Certified correlations of the spin-½ Heisenberg J₁–J₃ chain

Each site n ∈ ℤ has a spin Sₙ of length ½ (ħ = 1), and

H = Σₙ [−Sₙ·Sₙ₊₁ + 0.5 Sₙ·Sₙ₊₃].

Bound the mean of O = Sₙ·Sₙ₊₃, averaged over n, in every ground state, and then other correlations.

Bounds, including those on probabilities, are rounded outwards (lower ones down, upper ones up). Widths and probabilities come from the printed bounds.

The spectrum of O runs from −0.75 to 0.25. A matrix-product state of bond dimension χ = 48 has energy at most U = −0.3312 per site. A ground state of H is a trial state for H + tΣₙO, so if that operator's energy is at least L(t), then t⟨O⟩ ≥ L(t) − U.

For t = −0.5, that operator is the sum of the translates of

K = −(1/3) S₁·S₂ − (1/3) S₂·S₃ − (1/3) S₃·S₄.

The sectors of K begin at (3 − 2√3)/12 ≈ −0.039 for total spin 0, −0.152 for 1 and −0.25 for 2. So ⟨O⟩ ≤ (−0.25 + 0.3312)/(−0.5) ≤ −0.162.

Averaged over translations, any state's density matrix on S₁…S₉ has equal marginals on its first and last eight spins. Minimizing the energy over all such matrices, at round values of t picked with hindsight from the optimization below, gives:

t | L(t) | ⟨O⟩
−0.5 | −0.251 | ≤ −0.160
−0.2 | −0.2701 | ≤ −0.305
−0.1 | −0.3117 | ≤ −0.195
1 | −0.818 | ≥ −0.487
2 | −1.300 | ≥ −0.485
5 | −2.778 | ≥ −0.490

With t optimized for each side, and shown rounded, the interval closes as follows. Each row rests on separate certificates, which are not printed. At infinite t, H drops out, which leaves a bound on O alone, such as an end of its spectrum. Widths are fractions of the operator's spectral range.

cluster | L(0) | best t (lower, upper) | ⟨O⟩ | width | time
S₁…S₄ | −0.47501 | ∞, −0.389 | −0.75 to −0.280 | 47% | 0.03 s
S₁…S₅ | −0.459 | ∞, −0.3423 | −0.75 to −0.291 | 46% | 0.04 s
S₁…S₆ | −0.459 | ∞, −0.352 | −0.75 to −0.295 | 46% | 0.05 s
S₁…S₇ | −0.365 | 2.7, −0.366 | −0.490 to −0.295 | 20% | 0.06 s
S₁…S₈ | −0.357 | 1.79, −0.366 | −0.486 to −0.295 | 19% | 0.1 s
S₁…S₉ | −0.355 | 1.62, −0.268 | −0.484 to −0.324 | 16% | 0.3 s

Without any U, S₁…S₉ allows −0.501 to 0.25; with U = −0.24999 (χ = 1), −0.501 to −0.075; with U = −0.275 (χ = 2), −0.500 to −0.143; with U = −0.309 (χ = 4), −0.494 to −0.245; with U = −0.3234 (χ = 8), −0.489 to −0.295.

The same method bounds other means. The last two columns, from the density matrix that gives L(0) and from the trial state, are uncertified.

operator | spectral range | proved on S₁…S₉ | width | at L(0) | trial state
Sₙ·Sₙ₊₁ | 1 | 0.089 to 0.169 | 8.0% | 0.136 | 0.140
Sₙ·Sₙ₊₃ | 1 | −0.484 to −0.324 | 16% | −0.438 | −0.383
Sₙ·Sₙ₊₂ | 1 | −0.197 to −0.029 | 17% | −0.113 | −0.102
Sₙ·Sₙ₊₄ | 1 | −0.339 to −0.072 | 27% | −0.187 | −0.194
Sₙ·Sₙ₊₅ | 1 | −0.176 to 0.165 | 34% | 0.050 | 0.013
Sₙ·Sₙ₊₆ | 1 | 0.014 to 0.25 | 24% | 0.231 | 0.164
Sₙ·Sₙ₊₇ | 1 | −0.039 to 0.25 | 29% | 0.179 | 0.145

These averages over n have consequences. The spins Sₙ and Sₙ₊₃ are entangled for at least some n, as −0.324 < −0.25, the limit for separable states, and form a singlet with mean probability 57.4 to 73.4%. The signs of ⟨Sₙ·Sₙ₊₅⟩ and ⟨Sₙ·Sₙ₊₇⟩ stay open.